O(2) quantum rotors on the square–octagon lattice

Each site of the infinite square–octagon lattice (the 4.8.8 tiling, whose squares are joined by link bonds) has a unit vector n with 2 components, whose squared angular momentum L² has levels l². A site has 2 square bonds and 1 link bond.
H = ½ Σ L_i² − Σ_square n_i·n_j − ½ Σ_link n_i·n_j.
Bound the ground-state energy per site, e.

Bounds are rounded outwards (lower ones down, upper ones up). Gaps come from the printed bounds.

Write the coupling as −(5/4)n·γn, where the matrix γ has 0.4 on square bonds and 0.2 on link bonds. Then −1 ≤ γ ≤ 1, and dropping L² gives e ≥ −5/4. Next give each bond the share |γ_ij| of its ends' kinetic energy. Its ground state is rotation invariant, and there it is |γ_ij| times the pendulum L² − (5/2) cos θ, with cos θ = n_i·n_j, which is tridiagonal on the zonal harmonics C_l, since cos θ C_l = ½(C_(l+1) + C_|l−1|). Its off-diagonal entries are negative, so putting any positive numbers in place of the C_l bounds it by the least ratio of a row's value to its C_l. Successive ratios C_l/C_(l−1) = 0.58, 0.236, 0.121, 0.0772, 1, 1, … give at least −1.451. The shares add up to ½ per site, so e ≥ −0.726.

Completing a square gives L_i² ≥ div F_i − F_i² for any tangent field F_i. For a matrix B = b(γ), let F_i be the part of (Bn)_i tangent to the sphere, and s = n_i·(Bn)_i. Then L_i² ≥ B_ii − s + s² − (Bn)_i², and s² − s ≥ −1/4. What is left of H is a quadratic form in unit vectors, which its extreme eigenvalue bounds, so
e ≥ ½ tr b − 1/8 − ½ max(b² + (5/2)γ),
with the trace taken per site and the maximum over −1 ≤ γ ≤ 1. Closed walks, with steps u = 0.4 and v = 0.2, give tr γ² = 2u² + v² = 0.36, tr γ⁴ = 8u⁴ + 8u²v² + v⁴ = 0.2576 and tr γ⁶ = 32u⁶ + 60u⁴v² + 18u²v⁴ + v⁶ = 0.197184, while tr γ = tr γ³ = tr γ⁵ = 0.
b = 1.266 − 0.987γ has tr b = 1.266 and b² + (5/2)γ = 1.602756 + 0.000916γ + 0.974169γ² ≤ 2.5779, so e ≥ −0.781.
b = 1.555 − 0.973γ − 0.416γ² has tr b = 1.40524 and b² + (5/2)γ = 2.418025 − 0.52603γ − 0.347031γ² + 0.809536γ³ + 0.173056γ⁴ ≤ 2.5276, so e ≥ −0.687.
b = 1.585 − 0.789γ − 0.408γ² − 0.273γ³ has tr b = 1.43812 and b² + (5/2)γ = 2.512225 − 0.00113γ − 0.670839γ² − 0.221586γ³ + 0.597258γ⁴ + 0.222768γ⁵ + 0.074529γ⁶ ≤ 2.5133, so e ≥ −0.663.
The spherical model's b = √(2.5 − (5/2)γ) has tr b ≥ 1.4773 by Gauss quadrature, so e ≥ −0.637, which is the spin-wave energy less 1/8.

From above, independent rotors with |ψ|² = exp(κ cos θ) have ⟨cos θ⟩ = m(κ) = I₁(κ)/I₀(κ) and energy (1/8)κm − (5/4)m². At κ = 3.2, m = 0.8237 and e ≤ −0.518. If |ψ|² is the distribution of the directions of correlated Gaussian vectors, the bound is only −0.328.

The table collects the lower bounds, by the degree of b. Gaps to −0.518 are relative to the best trial state's |e|, 0.518.
method | e ≥ | gap | seconds
single bonds | −0.726 | 40% | –
degree 1 | −0.781 | 51% | 0.005
degree 2 | −0.687 | 33% | 0.01
degree 3 | −0.663 | 28% | 0.009
degree 5 | −0.650 | 25% | 0.01
degree 8 | −0.640 | 24% | 0.05
square root | −0.637 | 23% | 0.09
So −0.637 ≤ e ≤ −0.518. Second-order perturbation theory gives −(1 + 1/2 × 1/4)/2 ≈ −0.563, which isn't excluded. Spin waves give −5/4 + 1/2 × 1.477 ≈ −0.51, above a trial state.

With N components, the coupling scaled as N(N − 1), and the better lower bound's gap relative to the size of the upper bound:
N | factor | e ≥ (bonds) | e ≥ (square root) | e ≤ | state | gap
3 | 3 | −2.077 | −1.692 | −1.401 | product | 21%
5 | 10 | −6.68 | −5.16 | −4.30 | product | 20%
9 | 36 | −23.50 | −17.55 | −15.38 | Gaussian | 14%
16 | 120 | −77.48 | −56.76 | −52.76 | Gaussian | 7.6%
32 | 496 | −317.75 | −230.16 | −221.96 | Gaussian | 3.7%